Is there a gap in a qubit chain with the moves 010 ↔ 100 and 011 ↔ 110?

Each site of an infinite chain has the states |0⟩, |1⟩, and H = Σhᵢ, where hᵢ acts on 3 consecutive sites as P₁ + P₂ + 2P₃, with orthogonal projectors on
P₁: |010⟩ − 3|100⟩
P₂: 3|011⟩ − 2|110⟩
P₃: the span of |101⟩, |111⟩
Bound Δ, the infimum of the positive spectrum over all finite defects and domain walls between zero-energy states.

All bounds are rounded outwards (lower ones down, upper ones up). The percentage width comes from the printed bounds, as does the percentage after “at least”, which is rounded down.

The moves conserve the count N(1). Up to period 3, the repeating pattern on which no term acts is 0.

Upper bounds. H maps a finite defect in such patterns only to other shapes and positions of it, and any positive level among these is at least Δ (z is the Bloch phase per step, tried at ±1). A search of hundreds of defects for low levels gave this example:
- …000 1 000… only hops, in steps of 1. On it 10H = 10 − 3z − 3z⁻¹. At z = 1 this is 2/5.

On 4 sites, h₁+h₂ splits the strings on which it acts into connected classes:
0010 0100 1000: [[1,−3,0], [−3,10,−3], [0,−3,9]]/10, eigenvalues 0, 7/10, 13/10
0011 0110 1010 1100: [[90,−60,0,0], [−60,130,0,−60], [0,0,273,−39], [0,−60,−39,157]]/130, characteristic polynomial 845x⁴ − 4225x³ + 7022x² − 4335x + 729, eigenvalues 0.264, 0.921, 1.60, 2.21
0101 1001: [[21,−3], [−3,9]]/10, characteristic polynomial 5x² − 15x + 9, eigenvalues (15 − 3√5)/10, (15 + 3√5)/10
0111 1101 (and 1 more with this spectrum): [[35,−6], [−6,30]]/13, eigenvalues 2, 3
1111: 4

On 5 sites, h₁+h₂+h₃ has these lowest classes:
00010 00100 01000 10000: [[1,−3,0,0], [−3,10,−3,0], [0,−3,10,−3], [0,0,−3,9]]/10, characteristic polynomial x(x − 1)(50x² − 100x + 41), eigenvalues 0, (10 − 3√2)/10, 1, (10 + 3√2)/10
00011 00110 01010 01100 10010 10100 11000: [[90,−60,0,0,0,0,0], [−60,130,0,−60,0,0,0], [0,0,286,−39,−39,0,0], [0,−60,−39,247,0,0,−60], [0,0,−39,0,130,−39,0], [0,0,0,0,−39,390,−39], [0,0,0,−60,0,−39,157]]/130, eigenvalues 0.297, 0.829, 0.951, 1.27, …
00101 01001 10001: [[21,−3,0], [−3,10,−3], [0,−3,9]]/10, characteristic polynomial (5x − 6)(20x² − 56x + 27), eigenvalues (14 − √61)/10, 6/5, (14 + √61)/10
00111 01101 10101 11001: [[350,−60,0,0], [−60,390,0,−60], [0,0,533,−39], [0,−60,−39,157]]/130, characteristic polynomial 845x⁴ − 9295x³ + 36103x² − 57431x + 30318, eigenvalues 1.06, 2.41, 3.40, 4.13
01011 01110 10011 10110 11010 11100: [[363,−60,−39,0,0,0], [−60,390,0,0,−60,0], [−39,0,207,−60,0,0], [0,0,−60,390,0,−60], [0,−60,0,0,313,−39], [0,0,0,−60,−39,417]]/130, characteristic polynomial (13x − 33)(13x − 45)(845x⁴ − 8450x³ + 30396x² − 46431x + 25326), eigenvalues 1.38, 2.04, 33/13, 2.88, …

A short certificate, checked exactly, is M = 0.55{h₁,h₂} + 0.45{h₂,h₃} + {h₁,h₃} + ΣᵢΣ_P aᵢ(P) g(P) Pᵢ ≥ 0, where h = Σg(P) P:
projector | g | a₁, a₂, a₃ | g − Σa
P₁ | 1 | 0.15, 0.3, 0.16 | 0.39
P₂ | 1 | −0.6, 0.8, 0.41 | 0.39
P₃ | 2 | 0.2, 0.8, 0.61 | 0.39
The anticommutators have total weight 1 at each distance up to 2, as in H², and farther terms commute and have products ≥ 0. So the translates of M add up to at most H² − 0.39H, and Δ ≥ 0.39.

Lower bounds. Let εₘ be the least nonzero level of m consecutive terms with open ends. Terms more than 2 apart commute, so their products are ≥ 0, and ‖h‖ ≤ 2. Squaring the block and adding its translates, as Knabe did, then gives Δ ≥ (mεₘ − 2² × 2)/(m − 2), which no length below makes positive. More flexibly, a semidefinite program makes Σᵢⱼhᵢhⱼ/(m − |i − j|) − γΣhᵢ/m + Y⊗1 − 1⊗Y ≥ 0 on the block, where Y acts on the excited states of m − 1 terms, within each class of strings that they connect. Over all translates Y cancels and only distant products are missing, so H² ≥ γH and Δ ≥ γ.
m | largest matrix | εₘ ≥ | in the class of | unknowns in Y | γ | seconds
3 | 7 | 0.2974 | 00011 | 23 | 0.399999 | 0.06
4 | 13 | 0.3012 | 000011 | – | not run | 0.01
5 | 24 | 0.3016 | 0000011 | – | not run | 0.02
6 | 46 | 0.3017 | 00000011 | – | not run | 0.03
7 | 86 | 0.3017 | 000000011 | – | not run | 0.04
8 | 166 | 0.3017 | 0000000011 | – | not run | 0.1
9 | 314 | 0.3017 | 00000000011 | – | not run | 0.2

What mattered at m = 3. Each version of that inequality is limited by a worst block state (uncertified), whose products at distance 0, 1, … add up to about the best γ, in units of its energy. With Y = 0 it has 2, 60, 38% of its energy on successive terms, whereas Y forces equal shares.
version | % of its energy in the leading parts of h | products by distance | γ
Y = 0 | P₂: 88, P₁: 11, P₃: 1 | 1.0089, −1.1105, 0.1743 | 0.0726
full | P₁: 100 | 1.000, −0.600, ≈0 | 0.399999

So 0.399999 ≤ Δ ≤ 2/5, a width of under 0.001% of the upper bound. The level ε₉ ≤ 0.3018, with ≈0, ≈0, ≈0, ≈0, <1, 1, 6, 57, 36% of its energy on successive terms, lies at least 24% below Δ: the ends put it inside the bulk gap.